27 free fermions in a polyomino of 14 squares

· · A · ·
· · B C ·
D E F G H
I J K L M
· N · · ·

A to N are unit squares. Spinless fermions fill the lowest 27 levels λₙ of the continuum −∇² in their union, which has hard walls. Bound each level and the total energy. Which level is sin πx sin πy?

Bounds are rounded outwards (lower ones down, upper ones up). Gaps and percentages come from the printed bounds.

With area 14, the Li–Yau bound on the sum is 2π×27²/14 ≥ 327.1. Cutting the region into rectangles, and freeing each side that isn't entirely wall, lowers every level. A rectangle's levels are π² times the sum of (half-waves/length)² along x and y:

piece | size | hard on | levels/π²
AB | 1×2 | left, top | (1/2)² + (1/4)² = 5/16; (1/2)² + (3/4)² = 13/16; (1/2)² + (5/4)² = 29/16; (3/2)² + (1/4)² = 37/16; too high: (3/2)² + (3/4)² = 45/16
C | 1×1 | right, top | (1/2)² + (1/2)² = 1/2; (1/2)² + (3/2)² = 5/2; (3/2)² + (1/2)² = 5/2; too high: (3/2)² + (3/2)² = 9/2
DEIJ | 2×2 | left, top | (1/4)² + (1/4)² = 1/8; (1/4)² + (3/4)² = 5/8; (3/4)² + (1/4)² = 5/8; (3/4)² + (3/4)² = 9/8; (1/4)² + (5/4)² = 13/8; (5/4)² + (1/4)² = 13/8; (3/4)² + (5/4)² = 17/8; (5/4)² + (3/4)² = 17/8; too high: (1/4)² + (7/4)² = 25/8
FGHKLM | 3×2 | right, bottom | (1/6)² + (1/4)² = 13/144; (1/2)² + (1/4)² = 5/16; (1/6)² + (3/4)² = 85/144; (5/6)² + (1/4)² = 109/144; (1/2)² + (3/4)² = 13/16; (5/6)² + (3/4)² = 181/144; (7/6)² + (1/4)² = 205/144; (1/6)² + (5/4)² = 229/144; (1/2)² + (5/4)² = 29/16; (7/6)² + (3/4)² = 277/144; (5/6)² + (5/4)² = 325/144; (3/2)² + (1/4)² = 37/16; too high: (3/2)² + (3/4)² = 45/16
N | 1×1 | left, right, bottom | 1 + (1/2)² = 5/4; too high: 1 + (3/2)² = 13/4

Hard partitions raise every level:

piece | size | levels/π²
A, N | 1×1 | 1 + 1 = 2; too high: 1 + 2² = 5
BC | 2×1 | (1/2)² + 1 = 5/4; 1 + 1 = 2; (3/2)² + 1 = 13/4; too high: (1/2)² + 2² = 17/4
DEFGHIJKLM | 5×2 | (1/5)² + (1/2)² = 29/100; (2/5)² + (1/2)² = 41/100; (3/5)² + (1/2)² = 61/100; (4/5)² + (1/2)² = 89/100; (1/5)² + 1 = 26/25; (2/5)² + 1 = 29/25; 1 + (1/2)² = 5/4; (3/5)² + 1 = 34/25; (4/5)² + 1 = 41/25; (6/5)² + (1/2)² = 169/100; 1 + 1 = 2; (7/5)² + (1/2)² = 221/100; (1/5)² + (3/2)² = 229/100; (2/5)² + (3/2)² = 241/100; (6/5)² + 1 = 61/25; (3/5)² + (3/2)² = 261/100; (8/5)² + (1/2)² = 281/100; (4/5)² + (3/2)² = 289/100; (7/5)² + 1 = 74/25; 1 + (3/2)² = 13/4; (9/5)² + (1/2)² = 349/100; (8/5)² + 1 = 89/25; too high: (6/5)² + (3/2)² = 369/100

Crouzeix–Raviart levels μₙ on triangles of diameter at most h give 1/λₙ ≤ 1/μₙ + (0.1893h)² (Liu). This proves λ₃₄ ≥ 39.4, which lets the Lehmann–Goerisch method turn 33 piecewise polynomial Ritz functions into lower bounds. Level by level, there are four lower bounds and two upper ones:

n | ≥ cut | ≥ enclosing 5×5 box | ≥ Liu | ≥ Lehmann | ≤ Ritz | ≤ partitioned
1 | 0.89 | 0.78 | 2.13 | 2.14309 | 2.14311 | 2.87
2 | 1.23 | 1.97 | 3.56 | 3.57876 | 3.57877 | 4.05
3 | 3.08 | 1.97 | 5.23 | 5.26027 | 5.26028 | 6.03
4 | 3.08 | 3.15 | 6.13 | 6.15515 | 6.15517 | 8.79
5 | 4.93 | 3.94 | 8.58 | 8.62277 | 8.62279 | 10.27
6 | 5.82 | 3.94 | 8.90 | 8.98931 | 8.98935 | 11.45
7 | 6.16 | 5.13 | 9.82 | 9.89969 | 9.89972 | 12.34
8 | 6.16 | 5.13 | 11.49 | 11.57644 | 11.57647 | 12.34
9 | 7.47 | 6.71 | 12.24 | 12.31583 | 12.31585 | 13.43
10 | 8.01 | 6.71 | 13.02 | 13.10470 | 13.10472 | 16.19
11 | 8.01 | 7.10 | 14.43 | 14.53022 | 14.53025 | 16.68
12 | 11.10 | 7.89 | 15.71 | 15.81847 | 15.81849 | 19.74
13 | 12.33 | 7.89 | 16.17 | 16.29344 | 16.29347 | 19.74
14 | 12.40 | 9.86 | 16.42 | 16.55336 | 16.55338 | 19.74
15 | 14.05 | 9.86 | 19.01 | 19.20625 | 19.20629 | 19.74
16 | 15.69 | 10.26 | 19.60 | 19.73920 | 19.73921 | 21.82
17 | 16.03 | 10.26 | 21.21 | 21.43270 | 21.43276 | 22.61
18 | 16.03 | 11.44 | 21.75 | 21.98132 | 21.98139 | 23.79
19 | 17.88 | 11.44 | 22.25 | 22.48460 | 22.48468 | 24.09
20 | 17.88 | 12.63 | 23.65 | 23.90810 | 23.90823 | 25.76
21 | 18.98 | 13.42 | 25.13 | 25.45656 | 25.45674 | 27.74
22 | 20.97 | 13.42 | 26.72 | 27.06776 | 27.06799 | 28.53
23 | 20.97 | 14.60 | 26.90 | 27.22559 | 27.22578 | 29.22
24 | 22.27 | 14.60 | 27.61 | 27.95293 | 27.95317 | 32.08
25 | 22.82 | 15.79 | 28.39 | 28.73762 | 28.73799 | 32.08
26 | 22.82 | 15.79 | 28.71 | 29.05205 | 29.05263 | 34.45
27 | 24.67 | 16.18 | 31.97 | 32.43927 | 32.44008 | 35.14

Below, bracketing sums the cut and partitioned columns, and the finer Liu row and the last row sum theirs. The other rows are separate runs. Rows with a polynomial degree use Lehmann–Goerisch and Ritz, on meshes that are plain or graded towards the re-entrant corners. Liu's totals are compared with the last upper bound.

method | size | total ≥ | total ≤ | gap/upper | time
bracketing | 5 and 4 pieces | 341 | 531 | 36% | –
Liu, h = 0.35 | 632 edges | 410.7 | – | 13% | 0.1 s
Liu, h = 0.088 | 10592 edges | 466.7 | – | 1.0% | 2.2 s
degree 2 | 185 functions | no bound, as Ritz value 33 is 42.03 | 494.3 | – | 20 ms
degree 3 | 445 functions | 463 | 474 | 2.3% | 70 ms
degree 3, graded | 955 functions | 468.6 | 472.3 | 0.78% | 0.1 s
degree 5, graded | 4201 functions | 471.5254 | 471.5288 | 0.00072% | 0.7 s

The function sin πx sin πy vanishes on every grid line, so 2π² = 19.739… is an exact level. Only the enclosure of λ₁₆ contains it, so it is that level, and simple. It has 14 nodal domains, where Courant's theorem allows 16.